Bounds from closed walks for the Hubbard model on a chain with four-rings and four sites per cell at n = 1

Spin-½ electrons move on an infinite one-dimensional lattice with sites A, B, C and D in each cell. Each cell's bonds, with the far end's cell offset in brackets, are of three types:
  α: A–D, B–C, with t = 1
  β: C–D(1), D–C(1), with t = 1
  γ: C–D, with t = 0.5
Coordination numbers are 1 for A and B, and 4 for C and D.

  H = −Σ_bonds t T_ij + Σ_sites U d_i,

with T_ij = Σ_σ (c†_iσ c_jσ + h.c.), n_i = n_i↑ + n_i↓ and d_i = n_i↑ n_i↓. Here U = 10. There is n = 1 electron per site, and e is the ground-state energy per site. What do closed walks prove about e and ⟨d⟩?

Bounds are rounded outwards (lower ones down, upper ones up). Gaps come from the printed bounds, as does the percentage after “at least”, which is rounded down.

The Langer–Mattis bound. The lattice is bipartite, with A and C on one side and B and D on the other, so averaging over particle–hole conjugation makes every ⟨n_iσ⟩ = ½. Then b_iσ = (2n_i,−σ − 1)c_iσ has {b, b†} = 1 and ⟨{c, b†}⟩ = 0, so c and b obey Pauli's principle as two orbitals would. Since d = (c†b + b†c)/4 + n_σ/2, H is quadratic in them apart from U/4 per site, and a level ε of the hopping matrix gives the block [[ε, 1.25], [1.25, 0]] for each spin. Filling the negative levels gives
  e ≥ 2.5 − avg √(ε² + 6.25),
where avg is the mean over that matrix's spectrum. The Fermi sea in a staggered magnetic field ±Δ has ⟨d_i⟩ = ¼ − m_i², m_i being its staggered shift of ⟨n_i↑⟩. With |U|m² ≥ 2Δm − Δ²/|U|,
  e ≤ 2.5 + Δ²/10 − avg √(ε² + Δ²).

At wave number k the levels solve ε⁴ − (4.25 + 2 cos k + 2 cos 2k)ε² + 1 = 0. Let w count the walks of j steps to each site, weighted by the product of their t. Then Σw², averaged over the start, is M_2j = avg ε^2j.
  From A (and likewise B), by j:
    1: 1 on D. Σw² = 1.
    2: 1 on C(−1), A, C(1); 0.5 on C. Σw² = 3.25.
    3: 3.25 on D; 1 on D(−2), B(−1), D(−1), B(1), D(1), D(2); 0.5 on B. Σw² = 16.8125.
    4: 5.75 on C(−1), C(1); 4.125 on C; 3.25 on A; 1.5 on C(−2), C(2); 1 on C(−3), A(−2), A(−1), A(1), A(2), C(3). Σw² ≈ 104.20.
    5: 16.8125 on D; 9.5 on D(−1), D(1); 8.5 on D(−2), D(2); 5.75 on B(−1), B(1); 4.125 on B; 2 on D(−3), D(3); 1.5 on B(−2), B(2); 1 on D(−4), B(−3), B(3), D(4). Σw² ≈ 707.30.
  From C (and likewise D), by j:
    1: 1 on D(−1), B, D(1); 0.5 on D. Σw² = 3.25.
    2: 3.25 on C; 1 on C(−2), A(−1), C(−1), A(1), C(1), C(2); 0.5 on A. Σw² = 16.8125.
    3: 5.75 on D(−1), D(1); 4.125 on D; 3.25 on B; 1.5 on D(−2), D(2); 1 on D(−3), B(−2), B(−1), B(1), B(2), D(3). Σw² ≈ 104.20.
    4: 16.8125 on C; 9.5 on C(−1), C(1); 8.5 on C(−2), C(2); 5.75 on A(−1), A(1); 4.125 on A; 2 on C(−3), C(3); 1.5 on A(−2), A(2); 1 on C(−4), A(−3), A(3), C(4). Σw² ≈ 707.30.
Carried on to j = 6, this gives M_2 = (2 × 1 + 2 × 3.25)/4 = 2.125, M_4 = (2 × 3.25 + 2 × 16.8125)/4 = 10.03125, M_6 = 7745/128, M_8 ≈ 405.75, M_10 ≈ 2879.2 and M_12 ≈ 21112. Numbers marked ≈ are rounded from exact fractions, which the later steps use.

In x = ε², the square root has negative even derivatives and positive odd ones. So Gauss's quadrature overestimates its mean, and Radau's, with an extra node at x = 0, underestimates it.
  One Gauss node, at M_2: e ≥ 2.5 − √(2.125 + 6.25) ≥ −0.3940.
  One Radau node, at M_4/M_2 = 321/68 with weight M_2²/M_4 = 289/642, and Δ = 4.8: 2.5 + 2.304 − (353/642) × 4.8 − (289/642)√(321/68 + 23.04) gives e ≤ −0.2070.
More nodes are zeros of the orthogonal polynomials P_(j+1) = εP_j − a_j P_(j−1), with a_j = 2.125, 353/136, 14312/6001, ≈2.0260, ≈2.2289, ≈1.3918. An equation with ≈ has rounded coefficients, and the nodes solve the exact one. Each sum is of weight × square root, and its bound is certified from unrounded values.
  Gauss, to M_6: 1412x² − 10033x + 7156 = 0 at 0.80428 and 6.30124; 0.75974 × 2.65599 + 0.24026 × 3.54277 ≈ 2.86905, so e ≥ −0.3691.
  Radau, to M_8, Δ = 4.8: 7156x² − 65345x + 104705 = 0 at 2.07290 and 7.05860; 0.35940 × 4.80000 + 0.48073 × 5.01128 + 0.15987 × 5.48622 ≈ 5.01127, so e ≤ −0.2072.
  Gauss, to M_10: x³ − 11.36x² + 30.469x − 11.296 ≈ 0 at 0.44018, 3.42288 and 7.49736; 0.59328 × 2.58654 + 0.29095 × 3.11013 + 0.11577 × 3.70774 ≈ 2.86868, so e ≥ −0.3687.
  Radau, to M_12, Δ = 4.8: x³ − 12.752x² + 43.179x − 31.661 ≈ 0 at 1.01139, 4.09342 and 7.64740; 0.23117 × 4.80000 + 0.44736 × 4.90422 + 0.22113 × 5.20897 + 0.10034 × 5.53962 ≈ 5.01127, so e ≤ −0.2072.
Walks of 16, 24 or 32 steps give −0.3687 ≤ e ≤ −0.2072, in <0.1 s. By Radau's rule the lower formula is at most −0.3686.

Anderson's bound instead spreads one cell of H − μN over equivalent terms of an operator h on the sites C0 A1 B1 C1 D1 C2, numbered from 1, and takes its lowest level over all particle numbers. Sites are named by position, so B1 is site B of cell 1. The best weights, at μ = 5, round to
  h = −1.99 T_25 − 0.01 T_34 − 2(T_15 + T_56)/2 − 0.5 T_45 + 19.81 d_2 + 0.19 d_3 + 0.66(d_1 + d_6)/2 − 0.03 d_4 + 19.37 d_5 − 9.91 n_2 − 0.09 n_3 − 0.33(n_1 + n_6)/2 + 0.01 n_4 − 9.68 n_5.
With 0, 1, 2, … electrons the lowest levels are about 0.00, −11.88, −20.60, −20.98, −21.12, −21.208, −21.210, −21.217, −21.12, −20.98, −20.60, −11.88, 0.00. The proved minimum gives e ≥ [−21.2175 + 5 × 4]/4 ≥ −0.3044. A separate certificate, not shown, has less rounded coefficients, and its own minimum over all particle numbers gives −0.3026.
Below, U varies, and the best bounds' gap is relative to |upper bound|.
U | Langer–Mattis | cluster | upper bound | gap
2.5 | −0.8057 | −0.7938 | −0.6514 | 22%
5 | −0.5874 | −0.5356 | −0.3883 | 38%
10 | −0.3687 | −0.3026 | −0.2072 | 46%
20 | −0.2036 | −0.1521 | −0.1055 | 44%
40 | −0.1051 | −0.0745 | −0.0529 | 41%
The cluster is better in every row. At large U the two formulas tend to −4.25/|U| and −2.125/|U|.

At U = 10, a matrix-product state of bond dimension 100 improves the upper bound to −0.2687, so at least 38% of the gap between the two 32-step bounds lies on the upper side. Thus −0.3026 ≤ e ≤ −0.2687. The lower bound comes from the separate certificate for the cluster. Since e is concave in U with slope ⟨d⟩, the chord to U = 20 gives ⟨d⟩ ≥ (−0.1521 + 0.2687)/10 ≥ 0.011, and that to U = 5 gives ⟨d⟩ ≤ (−0.2687 + 0.5356)/5 ≤ 0.054. Uncertified, the lower formula's slope is 0.029, and the best trial state has 0.025.